Gap of a valence-bond solid of spin 3/2

An infinite chain repeats the sites A, B, of spins 3/2, 3/2. H = Σhᵢ has P(3) on AB and 4P(2) + 4P(3) on BA, where P(J) projects two neighbours on total spin J. Bound the bulk gap Δ.

All bounds are rounded outwards (lower ones down, upper ones up). The percentage width comes from the printed bounds, as does the factor after “at least”, which is rounded down.

The ground state Ω has n = 1, 2 spin-½ singlets on AB, BA, which caps J at 2, 1, and is unique by the AKLT argument. With x = Sᵢ·Sᵢ₊₁:
AB: J = 0, 1, 2, 3 has x = −15/4, −11/4, −3/4, 9/4, so h = (4x + 15)(4x + 11)(4x + 3)/5760
BA: J = 0, 1, 2, 3 has x = −15/4, −11/4, −3/4, 9/4, so h = −(4x + 15)(4x + 11)(x − 3)/90

Upper bounds. The single mode ΣuᵢSᵢᶻΩ is orthogonal to Ω. Sᵢᶻ raises a bond's total spin J by at most 1, so the bond costs K|uᵢ − uᵢ₊₁|², with K the product of the top J's probability, the mean squared matrix element and the first penalty. Correlations are ⟨SᵢᶻSⱼᶻ⟩ = (Sᵢ+1)(Sⱼ+1)/3 times −n/(n+2) for each bond between.
bond | J: probability | squared element | K | −n/(n+2)
AB | 0: 1/6, 1: 5/12, 2: 5/12 | 2 → 3: 7/20 | 7/48 | −1/3
BA | 0: 3/8, 1: 5/8 | 1 → 2: 2/3 | 5/3 | −1/2
For uᵢ = (−1)ⁱ a cell has energy 29/4 and squared norm 25/3, so Δ ≤ 87/100. Optimizing a plane wave that alters Ω's matrix-product tensors on 1, 2, 3, 4 sites (7, 30, 94, 386 parameters, 0.6 s) gives Δ ≤ 0.370, 0.3395, 0.3382, 0.3378 at a phase per cell of 0. On 3 sites, waves with Sᶻ = 0, 1, 2 give 0.3382, 0.3382, 0.825.

On three sites the penalized spins of the two bonds overlap by 6j symbols. The lowest sectors of h₁ + h₂ with several states in which both bonds can be penalized:
sites | total spin | bond spins | overlaps | least nonzero level
ABA | 3/2 | 3 × 2,3 | [[√35/20,1/20]] | (E − 4)(25E² − 125E + 91) = 0, E = (25 − 3√29)/10
ABA | 5/2 | 3 × 2,3 | [[√10/5,1/5]] | (E − 4)(25E² − 125E + 56) = 0, E = (25 − √401)/10
ABA | 7/2 | 3 × 2,3 | [[√3/2,1/2]] | 4
BAB has the same least levels as ABA.
Over all sectors, listed or not, the nonzero levels are at least 0.4975 on ABA and BAB. As H² ≥ Σ(hᵢ + hᵢ₊₁)² − Σhᵢ², and h² is at most its largest weight times h, H² ≥ γH holds with γ, set by BA, equal to 0.4975 + 0.4975 − 4, which is not positive.

A short certificate, checked exactly:
on ABAB, 0.51{h₁,h₂} + {h₁,h₃} + 0.51{h₂,h₃} + 0.2P₁(3) + 8.4P₂(2) + 10P₂(3) + 0.2P₃(3) ≥ 0
on BABA, 0.49{h₁,h₂} + {h₁,h₃} + 0.49{h₂,h₃} + 3.2P₁(2) + 2.4P₁(3) + 0.42P₂(3) + 3.68P₃(2) + 2.88P₃(3) ≥ 0
More distant products are ≥ 0, so adding the translates gives H² ≥ 0.18H, and Δ ≥ 0.18.

Lower bounds. Let εₘ be the least nonzero level of m consecutive terms with open ends. Terms more than 1 apart commute, so their products are ≥ 0, and ‖h‖ ≤ 4. Squaring the block and adding its translates, as Knabe did, then gives Δ ≥ (mεₘ − 4)/(m − 1), which no length below makes positive. More flexibly, a semidefinite program makes Σᵢⱼhᵢhⱼ/(m − |i − j|) − γΣhᵢ/m + Y⊗1 − 1⊗Y ≥ 0 on the block, where Y acts on the excited states of m − 1 terms, within each total spin. Over all translates Y cancels and only distant products are missing, so H² ≥ γH and Δ ≥ γ.
m | largest matrix | εₘ ≥ | its total spin and sites | unknowns in Y | γ | seconds
2 | 4 | 0.4975 | 5/2, ABA | 3 | fails (≈ −0.55) | 0.02
3 | 11 | 0.4417 | 1, BABA | 34 | 0.218 | 0.1
4 | 36 | 0.4109 | 5/2, ABABA | 371 | 0.3295 | 0.3
5 | 120 | 0.3953 | 2, BABABA | 4316 | 0.3359 | 18
6 | 426 | 0.3828 | 5/2, ABABABA | – | not run | 0.8

What mattered at m = 4. Each version of that inequality is limited by a worst block state (uncertified), whose products at distance 0, 1, … add up to about the best γ, in units of its energy. With Y = 0 it has 17, 33, 33, 17% of its energy on successive terms (averaged over degenerate states), whereas Y forces equal shares, on average over where the block starts.
version | % of its energy in the leading parts of h | products by distance | γ
Y = 0 | AB(3): 82, BA(2): 17, BA(3): 1 | 1.549, −1.583, 0.150, 0.002 | 0.118
no products beyond distance 1 | AB(3): 80, BA(2): 19, BA(3): 1 | 1.606, −1.623 | none
full | AB(3): 85, BA(2): 14, BA(3): 1 | 1.451, −1.273, 0.148, 0.003 | 0.3295

So 0.3359 ≤ Δ ≤ 0.3378, a width of 0.56% of the upper bound. The bound from the best explicit u above is too high by a factor of at least 2.5.